Ground state of 23 particles with the logarithmic repulsion −ln r on a prolate spheroid

23 identical classical particles lie on the spheroid ρ² + (z/1.5)² = 1 (ρ is the distance from the z axis). Each of the 253 pairs adds v = −ln r, with r the straight-line distance. Enclose the lowest energy E₀ over all configurations.

Bounds are rounded outwards (lower ones down, upper ones up). Gaps come from the printed bounds.

The tangent in r² at r = 2.17 gives v ≥ −0.27473 − 0.10619r² (rounded outwards). All points lie in a ball of squared radius 2.25, so Σ_pairs r² ≤ 1190.25, and E₀ ≥ −195.9. A regular 23-gon at ρ = 1 has the distances 0.272, 0.54, 0.797, 1.039, 1.262, 1.462, 1.634, 1.776, 1.885, 1.958, 1.995. Unrounded, they give v = 1.30, 0.617, 0.227, −0.0384, −0.233, −0.380, −0.491, −0.574, −0.634, −0.672, −0.691, so E₀ ≤ −36.0.

The best of 600 numerical descents (point group Cs), with its particles grouped by place on the meridian, and with distances and energies from the unrounded positions:
particles | ρ | z | azimuths φ (°) | nearest r | Σv within
1 | 0.087 | 1.494 | 180 | 0.598 | 0
3 | 0.51 to 0.53 | 1.27 to 1.29 | 0 75 285 | 0.6 to 0.63 | 0.886
2 | 0.648 | 1.143 | 147 213 | 0.675 | 0.347
4 | 0.91 to 0.93 | 0.55 to 0.62 | 34 103 257 326 | 0.879 | −1.780
1 | 0.974 | 0.338 | 180 | 0.98 | 0
5 | 0.97 to 0.98 | −0.39 to −0.32 | 0 67 131 229 293 | 0.91 to 1 | −3.592
1 | 0.795 | −0.91 | 180 | 0.697 | 0
4 | 0.6 to 0.66 | −1.2 to −1.12 | 36 105 255 324 | 0.638 | 0.397
1 | 0.32 | −1.421 | 180 | 0.498 | 0
1 | 0.174 | −1.477 | 0 | 0.498 | 0
Pairs between rows add −108.790. The total, verified and rounded up, gives E₀ ≤ −112.53.

Let K(x, x′) = Σ_m K_m(s, s′) cos m(φ − φ′), s being the place on the meridian. If each K_m is a positive semidefinite form in a few functions of s, then Σ_ij K, with i = j included, is a sum of squares. Subtracting it and sharing the one-body terms among the pairs gives E₀ ≥ 253 min [v − 2K(x, x′) + W(x) + W(x′)] with W = −K(x, x)/22. With functions adapted to the trial configuration above, a semidefinite program picks K at sampled positions, and the minimum is then bounded rigorously on small cells that cover all positions. Its dual, the relaxed optimum, is a pair distribution that no configuration need have. The table gives its (uncertified) particle count and mean z in zones cut midway between the rows above. Gaps are relative to 23a|v′(a)| = 23.0, with a = 0.675 the median nearest distance.
functions for m = 0, 1, … | relaxed optimum | lower bound | gap | seconds
5 3 1 | 1.27 at 1.44, 2.97 at 1.35, 1.53 at 1, 4.4 at 0.69, 1.23 at 0.31, 3.54 at −0.49, 3.56 at −0.81, 1.58 at −1.25, 1.37 at −1.37, 1.55 at −1.48 | −120.64 | 35% | 3.6
7 5 3 2 | 0.54 at 1.49, 3.87 at 1.29, 2.28 at 1.14, 1.31 at 0.67, 3.81 at 0.3, 3.68 at −0.38, 0.82 at −0.79, 5.27 at −1.21, 0.89 at −1.37, 0.53 at −1.49 | −114.97 | 11% | 4.3
9 7 6 4 3 2 | 1.32 at 1.49, 1.36 at 1.36, 3.64 at 1.12, 2.8 at 0.65, 2.18 at 0.24, 4.32 at −0.35, 0.97 at −0.78, 3.97 at −1.13, 1.39 at −1.41, 1.05 at −1.48 | −113.05 | 2.3% | 5.0
13 10 9 8 7 5 4 2 1 | 1.21 at 1.47, 2.37 at 1.32, 2.86 at 1.06, 2.69 at 0.62, 2.3 at 0.24, 4.02 at −0.35, 2.21 at −0.84, 3.25 at −1.2, 1.21 at −1.4, 0.88 at −1.48 | −112.67 | 0.61% | 11
13 12 12 11 9 8 7 5 4 2 1 | 1.05 at 1.48, 2.7 at 1.31, 2.62 at 1.06, 2.97 at 0.61, 2.17 at 0.23, 4.15 at −0.38, 1.8 at −0.84, 3.16 at −1.17, 1.5 at −1.38, 0.88 at −1.49 | −112.65 | 0.52% | 21

A harmonic costs nothing on a thin ring where its own sum vanishes. On the trial's largest row, the unrounded angles give Σ_ij cos m(φ − φ′) = 0.23, 0.41, 0.62, 1.1, 13.34, 11.04, 2.15, 0.54, 0.14, 0.88 for m = 1 to 10. Of the best kernel's gap of 0.12 (with shares from unrounded values), 28% is the trial's Σ_ij K, led by m = 0 (10%), m = 1 (6%), m = 2 (4%) and m = 3 (3%). Passing from sampled positions to whole cells loses 35%, and the rest is pairs above the minimum.

The number n of particles with |z| < 1.5 cos(13π/32) ≈ 0.435 is 6 in the trial and 4.25 in the best kernel's relaxed optimum. Adding up the table's zones by their means would give 6.32, but the cut runs through a zone. Once n is fixed, pairs with two, one or no particles there can have separate minima. For n = 6 a new kernel gives 15 × (−0.44511) + 102 × (−0.44515) + 136 × (−0.44524) ≥ −112.64. One more kernel is made for n = 0 to 5 together and one for n = 7 to 23 together (38 s in all), and each n takes the best bound from any kernel, the earlier ones included:
n | E, at least
0 | −112.65
1 to 7 | −112.64
8 to 10 | −112.63
11 to 13 | −112.62
14 to 16 | −112.61
17 to 20 | −112.60
21 to 23 | −112.59
No value of n is ruled out. In all, −112.65 ≤ E₀ ≤ −112.53, a gap of 0.52% against the tangent's 362%.